Effective mass along ∇x from the ground state's density, in a hexagonal lattice with space group P3̄m1

In the infinite continuum, H = −∇² + (∇²√ρ)/√ρ has ground state √ρ, where

ρ = 1 − 0.2 C₁ − 0.2 C₂
C₁ = cos z
C₂ = cos(x + z) + cos(y − z) + cos(x − y − z)

The coordinates are the phases of the reciprocal basis vectors, in which ∇² = ∂x² + ∂x∂y + ∂y² + 0.5∂z². For small k along ∇x the lowest band is φ|k|². Bound φ = m/m*, which is also a mean-field condensate's superfluid fraction at this density.

Bounds are rounded outwards (lower ones down, upper ones up). Percentages come from the printed numbers.

For periodic u, the state √ρ exp(iκ(x + u)) has energy κ²J, where J = ⟨ρ|∇(x + u)|²⟩ is a mean over the cell. The best u is exact to order κ², so φ = min J. Term by term, 0.2 ≤ ρ ≤ 1.8, so φ ≥ 0.2. By Cauchy–Schwarz, any conserved current also gives a lower bound. A uniform one gives φ ≥ 1/⟨1/ρ⟩ ≥ 0.90. At fixed x, ρ averages to 1, so no u(x) improves on φ ≤ 1.

Any u has a residual r = ∇·ρ∇(x + u), and correcting it would lower J by exactly ⟨r (−∇·ρ∇)⁻¹ r⟩. Replacing ρ there by its extremes puts the minimum between J − R/0.2 and J − R/1.8, where R = ⟨r (−∇²)⁻¹ r⟩. These eleven waves are needed, with −∇²f = tf:

wave | t | mean square
f₁ = sin(x + z) | 1.5 | 1/2
f₂ = sin(y − z) + sin(x − y − z) | 1.5 | 1
f₃ = sin x | 1 | 1/2
f₄ = sin y + sin(x − y) | 1 | 1
f₅ = sin(2x − y) + sin(x + y) | 3 | 1
f₆ = sin(x + 2z) | 3 | 1/2
f₇ = sin(x − 2z) | 3 | 1/2
f₈ = sin(y + 2z) + sin(x − y + 2z) | 3 | 1
f₉ = sin(y − 2z) + sin(x − y − 2z) | 3 | 1
f₁₀ = sin(2x + 2z) | 6 | 1/2
f₁₁ = sin(2y − 2z) + sin(2x − 2y − 2z) | 6 | 1

∇x·∇C₁ = 0 and ∇x·∇C₂ = −f₁ − 0.5 f₂. So u = 0 has r = 0.2 f₁ + 0.1 f₂ and R = 0.2²×(1/2)/1.5 + 0.1²×1/1.5 ≈ 0.02000, giving 0.900 ≤ φ ≤ 0.989, which gains nothing from below. Next vary u in f₁ and f₂.

−∇·(C₁∇f₁) = (1/2) f₃ + f₆
−∇·(C₂∇f₁) = (3/4) f₅ + (3/4) f₈ + (3/2) f₁₀
−∇·(C₁∇f₂) = (1/2) f₄ + f₉
−∇·(C₂∇f₂) = (3/4) f₅ + (3/2) f₇ − (3/4) f₈ + (3/2) f₁₁

With coefficients c₁ and c₂, J = 1 − 0.2 c₁ − 0.2 c₂ + 0.75 c₁² + 1.5 c₂². Near its minimum, u = 0.13 f₁ + 0.07 f₂ has J ≈ 0.98003 and
r = 0.005 f₁ − 0.005 f₂ + 0.013 f₃ + 0.007 f₄ + 0.03 f₅ + 0.026 f₆ + 0.021 f₇ + 0.009 f₈ + 0.014 f₉ + 0.039 f₁₀ + 0.021 f₁₁.
Then R ≈ 0.000937 (its largest parts being 32% from f₅, 14% from f₁₀ and 12% from f₆), so 0.9753 ≤ φ ≤ 0.9796. The best u has the symmetry of ∇x·∇ρ, and all such waves up to a cutoff give:

symmetrized waves in u | J ≤ | φ ≥ | φ ≤ | width/(1 − φ) | time
7 with t ≤ 1.5 | 0.9799 | 0.9758 | 0.9795 | 18% | 1 ms
16 with t ≤ 3.5 | 0.9793 | 0.9779 | 0.9791 | 5.7% | 1 ms
37 with t ≤ 7 | 0.97899 | 0.97876 | 0.97896 | 0.95% | 1 ms
85 with t ≤ 12 | 0.978931 | 0.978908 | 0.978928 | 0.095% | 6 ms
196 with t ≤ 21 | 0.97892403 | 0.97892314 | 0.97892393 | 0.0037% | 8 ms
439 with t ≤ 37.5 | 0.97892374 | 0.97892370 | 0.97892374 | 0.00019% | 23 ms

So 1.02153003 ≤ m*/m ≤ 1.02153008. Second order in ρ − 1 gives 1 − 0.02000, which is provably too high, by about 5.1% of 1 − φ. Along ∇z, φ lies in [0.9575, 0.9576], so that direction is heavier.

Changing the modulation gives:

ρ | second order | certified φ
1 − 0.1 C₁ − 0.1 C₂ | 0.9950 | [0.9949, 0.9950]
1 − 0.2 C₂ | 0.9800 | [0.9793, 0.9794]
1 − 0.2 C₁ | 1 | 1